A moment bootstrap for the infinite-U Hubbard model on the chain at n = 1/4

Spin-½ electrons move on an infinite one-dimensional lattice, and the operators c are projected so that no site is doubly occupied. The bonds are j–(j+1). Each site has two bonds.

  H = −Σ_bonds t T_ij,

with T_ij = Σ_σ (c†_iσ c_jσ + h.c.) and n_i = n_i↑ + n_i↓. Here t = 1. There are n = 1/4 electrons per site, and e is the ground-state energy per site. Which families of operators raise the lower bound on e most?

Bounds on e are rounded outwards (lower ones down, upper ones up), and a tiny safety margin can shift even round values. Gaps and percentages come from the rounded bounds.

For any operators O_a, the matrix ⟨O_a† O_b⟩ is positive semidefinite. The expectation values (moments) of a ground state averaged over the symmetries of H obey this. So the least energy of all symmetric moments that do, and that have the given density, is a lower bound, which a sum of squares certifies. The equation of motion
  [c_1↑, H] = −[c_0↑ + c_2↑] + 0.5 n_1 [c_0↑ + c_2↑] − (S_1·σ [c_0 + c_2])↑
suggests which O to try, with S_i the spin at i and σ the Pauli matrices.

Positive density matrices on single bonds, kept throughout, give e ≥ −0.50001. At that optimum the amplitudes g = ⟨c†_i↑ c_j↑⟩ around a site have Σg² = 2 × 0.125² ≈ 0.031, within Pauli's limit ⟨n↑⟩(1 − ⟨n↑⟩) = 0.125 × 0.875 ≈ 0.109. Operators are taken from windows: those of radius 0 to 15, counted in bonds, around the sites 0 1 2 3 4 5 6 7 hold 8, 10, 12, 14, …, 36 and 38 sites. Taking as O every c_i and c†_i in the largest window gives −0.48388. That optimum has Σg² = 2 × 0.121² ≈ 0.029. The site is empty, spin up or spin down with probabilities 0.750, 0.125 and 0.125, and Cauchy–Schwarz limits Σg² to 0.750 × 0.125 ≈ 0.094. With windows of radius 0, 1, 2, 3, 5, 8, 12 and 15 this bound is −0.49357, −0.48868, −0.48757, −0.48747, −0.48533, −0.48454, −0.48407 and −0.48388.

Upper bounds come from trial states. Uncorrelated sites, filled at random, have energy 0. A Fermi sea with one fixed spin direction on each site (a net spin of 0.12 per site) gives e ≤ −0.45015. Matrix-product states of bond dimension 16 and 40 give e ≤ −0.45011 and −0.45015. A gap is the distance from a lower bound to −0.45015, relative to the energy 0.45015 gained over the uncorrelated sites.

Each round now tries every remaining family and keeps the best. One-site operators fill the window of radius 7, and the others that of radius 6, which has 19 bonds. Here a pair i, j is a bond; a triple i, j, k is any three connected sites; l is two bonds from i; ñ_i = n_i − 2/3. Adjoints and all spin components are included. The 5-site ρ is the density matrix of the sites 0 1 2 3 4. A ground state also has ⟨[H, O]⟩ = 0, which is tried for number-conserving O of low degree whose equation needs no new moments. Each entry is the rise of the rounded lower bound, in percent of the distance 0.03373 from −0.48388 to the upper bound, and 0 stands for anything under 0.05.
family | new moments at first | round 1 | round 2 | round 3 | round 4 | round 5
{n_i, S_i, c†_i c_j} | 148 | 44.5 | kept | kept | kept | kept
c_i c_j | 36 | 0 | 4.9 | 0 | 0 | 0
ñ_i c_j | 107 | 13.0 | 6.1 | 0 | 0 | 0
S_i c_j | 159 | 25.8 | 5.2 | 0 | 0 | 0
S_i S_j | 53 | 0 | 0 | 0 | 0.4 | kept
ñ_i ñ_j | 19 | 0 | 13.4 | 0.3 | 0.3 | 0.4
c†_i c_j c_k | 593 | 30.1 | 11.4 | 0 | 0 | 0
ñ_i ñ_j c_k | 189 | 0 | 2.1 | 0 | 0 | 0
c†_i c_l | 67 | 0 | 26.9 | 1.6 | kept | kept
S_i c_l | 154 | 16.6 | 0 | 0 | 0 | 0
5-site ρ | 283 | 35.8 | 41.2 | kept | kept | kept
⟨[H, O]⟩ = 0 | 0 | no equations | no equations | 0.4 | 0.1 | 0.1
Once {n_i, S_i, c†_i c_j} is in, the gain from c†_i c_l grows from 0% to 26.9%. Once {n_i, S_i, c†_i c_j} is in, the gain from ñ_i ñ_j grows from 0% to 13.4%. Most of what c†_i c_l offered in round 2 is also supplied by 5-site ρ. Most of what S_i c_j offered in round 1 is also supplied by {n_i, S_i, c†_i c_j}.

In the ladder each row adds to those above it. The last columns are some uncertified means at one optimum. Sums and limits use their unrounded values.
added | moments | largest matrix | seconds for this solve alone | lower bound | gap | T_ij | S_i·S_j | Σg² | its Cauchy–Schwarz limit
bonds only | 4 | 2 | <0.1 | −0.50001 | 11% | 0.500 | 0.000 | 0.031 | 0.094
c_i | 40 | 38 | <0.1 | −0.48388 | 7.5% | 0.484 | −0.0003 | 0.029 | 0.094
{n_i, S_i, c†_i c_j} | 188 | 61 | 0.2 | −0.46888 | 4.2% | 0.469 | 0.000 | 0.027 | 0.094
5-site ρ | 449 | 61 | 0.7 | −0.45498 | 1.1% | 0.455 | −0.004 | 0.026 | 0.094
c†_i c_l | 601 | 97 | 1 | −0.45445 | 0.96% | 0.454 | −0.004 | 0.026 | 0.094
S_i S_j | 722 | 116 | 3 | −0.45432 | 0.93% | 0.454 | −0.004 | 0.026 | 0.094
ñ_i ñ_j | 798 | 135 | 3 | −0.45418 | 0.90% | 0.454 | −0.005 | 0.026 | 0.094

From the bound −0.45418 after round 5, leaving out {n_i, S_i, c†_i c_j} costs 0.00579; 5-site ρ costs 0.00234; c†_i c_l costs 0.00069; S_i S_j costs 0.00017; ñ_i ñ_j costs 0.00014; c_i costs next to nothing.

Result: −0.45418 ≤ e ≤ −0.45015, a gap of 0.90%.